Freezing one spin at a time: a lower bound for a 10-site piece of the triangular lattice in the Hubbard model

The sites, with one orbital each, lie on a triangular grid:

 1   2
   3   4   5
     6   7   8   9
              10

The 16 nearest-neighbour bonds are 1–2–3–4–5, 6–7–8–9–10, 1–3, 2–4, 3–6, 4–6, 4–7, 5–7, 5–8 and 8–10. The Hamiltonian is H = −t Σ hᵢⱼ + U Σ nᵢ↑nᵢ↓, where hᵢⱼ = Σσ (c†ᵢσ cⱼσ + h.c.) hops along a bond. Here t = 1 and U = 8, so energies are in units of t.

We bound E₀, the lowest energy of this finite lattice model with 12 electrons, from below using only 10×10 matrices.

Bounds are rounded outwards (lower ones down, upper ones up), unless marked “about”. Gaps and percentages come from the printed numbers.

The one-electron levels are −3.562, −2.381, −1.399, −0.313, 0.430, 1 (twice), 1.330, 1.798 and 2.098, so 12 free electrons leave an open shell, with two in the two orbitals at 1. Minimizing the one-body part and the interaction separately gives about 3.55. From above, the best determinant found, with Sᶻ = 1, gives 9.736 and a Lanczos vector of spin 0 over 44,100 determinants gives E₀ ≤ 8.622, a correlation energy of 1.114.

Every multiplet has a state with six electrons of each spin. Write H = H↑ + H↓, where H↑ has the up spins' one-body terms and half of the interaction. The down electrons don't move in H↑ (a Falicov–Kimball model), so its minimum is found by freezing them on six sites, raising those by 4, and filling the lowest six levels. H↓ has the same minimum. There are 210 patterns, in 154 symmetry classes, and all were bounded in interval arithmetic in <0.01 s. These are the lowest eight and the highest two. A bond is cut if just one of its ends holds a frozen electron.

frozen on | equivalent patterns | bonds cut | moving electrons there | energy ≥
{2, 3, 4, 5, 7, 8} | 1 | 7 | 2.11 | 3.0603
{3, 4, 5, 6, 7, 8} | 1 | 5 | 2.09 | 3.0650
{4, 5, 7, 8, 9, 10} | 1 | 4 | 2.08 | 3.2325
{1, 2, 3, 4, 6, 7} | 1 | 3 | 2.06 | 3.2739
{1, 2, 3, 5, 7, 8} | 1 | 8 | 2.13 | 3.2753
{3, 4, 6, 8, 9, 10} | 1 | 8 | 2.13 | 3.2754
{1, 2, 3, 4, 5, 7} | 1 | 5 | 2.08 | 3.2815
{2, 3, 4, 8, 9, 10} | 1 | 8 | 2.11 | 3.3153
{1, 2, 5, 6, 9, 10} | 1 | 11 | 2.25 | 4.6835
{1, 5, 6, 7, 9, 10} | 1 | 10 | 2.24 | 4.7213

With {2, 3, 4, 5, 7, 8} frozen, the filled levels are −1.435, −1.164, −0.342, 1, 1.953 and 3.048, and the next is 4.785. Before rounding, the filled levels add up to the table's first energy, so E₀ ≥ 2×3.0603 = 6.1206. That closes 51% of the distance from 3.55 to the upper bound and leaves 225% of the correlation energy.

Nothing yet makes the frozen and the moving electrons share one density, as the two spins do at Sᶻ = 0 in any multiplet. Adding Σ wᵢ(nᵢ↑ − nᵢ↓) to H↑ and subtracting it from H↓ leaves H unchanged, and keeps the halves mirror images. A moving electron now pays wᵢ and a frozen one −wᵢ. The table gives mean densities per spin and site for the pattern above, each rounded on its own, and tuned values of w, with w₁ = 0.

equivalent sites | frozen | moving | trial state | w
1 | 0 | 0.98 | 0.60 | 0
2 | 1 | 0.40 | 0.60 | 0.02
3 | 1 | 0.31 | 0.60 | −0.19
4 | 1 | 0.39 | 0.60 | −0.22
5 | 1 | 0.37 | 0.59 | 0.09
6 | 0 | 0.95 | 0.59 | 0.11
7 | 1 | 0.34 | 0.60 | −0.2
8 | 1 | 0.30 | 0.62 | −0.25
9, 10 | 0 | 0.98 | 0.60 | 0.03

lowest patterns now | bonds cut | filled levels' sum ≥ | Σw over the pattern | energy ≥
{1, 2, 3, 4, 6, 7} | 3 | 3.0335 | −0.48 | 3.5135
{3, 4, 6, 8, 9, 10} | 8 | 3.0254 | −0.49 | 3.5154
{5, 6, 7, 8, 9, 10} | 4 | 3.3278 | −0.19 | 3.5178
{1, 2, 3, 8, 9, 10} | 5 | 3.1581 | −0.36 | 3.5181
{1, 2, 4, 5, 6, 7} | 6 | 3.3240 | −0.2 | 3.5240
{4, 5, 6, 7, 9, 10} | 7 | 3.3647 | −0.16 | 3.5247

So E₀ ≥ 2×3.5135 = 7.0270, and the gap shrinks by 36%, to 143% of the correlation energy. For other U and electron numbers N the same steps give:

U | N | a lowest pattern at w = 0 | bonds cut | E₀ ≥ | with tuned w | E₀ ≤ (determinant)
−4 | 12 | {1, 2, 5, 6, 9, 10} | 11 | −31.437 | −30.933 | −29.556
0.5 | 12 | {2, 3, 4, 5, 7, 8} | 7 | −11.069 | −10.878 | −10.723
2 | 12 | {2, 3, 4, 5, 7, 8} | 7 | −7.221 | −6.624 | −5.681
4 | 12 | {2, 3, 4, 5, 7, 8} | 7 | −2.546 | −1.731 | 0.197
16 | 12 | {3, 4, 5, 6, 7, 8} | 5 | 22.557 | 23.374 | 26.057
8 | 6 | {1, 5, 6} | 8 | −11.813 | −11.277 | −8.531
8 | 8 | {1, 3, 7, 9} | 10 | −9.619 | −9.454 | −6.653
8 | 10 | {3, 4, 7, 8, 9} | 11 | −5.354 | −5.007 | −2.924
8 | 14 | {2, 3, 4, 5, 6, 7, 8} | 4 | 22.548 | 23.184 | 24.345
8 | 16 | {1, 2, 3, 4, 5, 6, 7, 8} | 2 | 40.342 | 41.106 | 41.775
8 | 18 | {1, 2, 3, 4, 5, 7, 8, 9, 10} | 3 | 59.805 | 60.037 | 60.105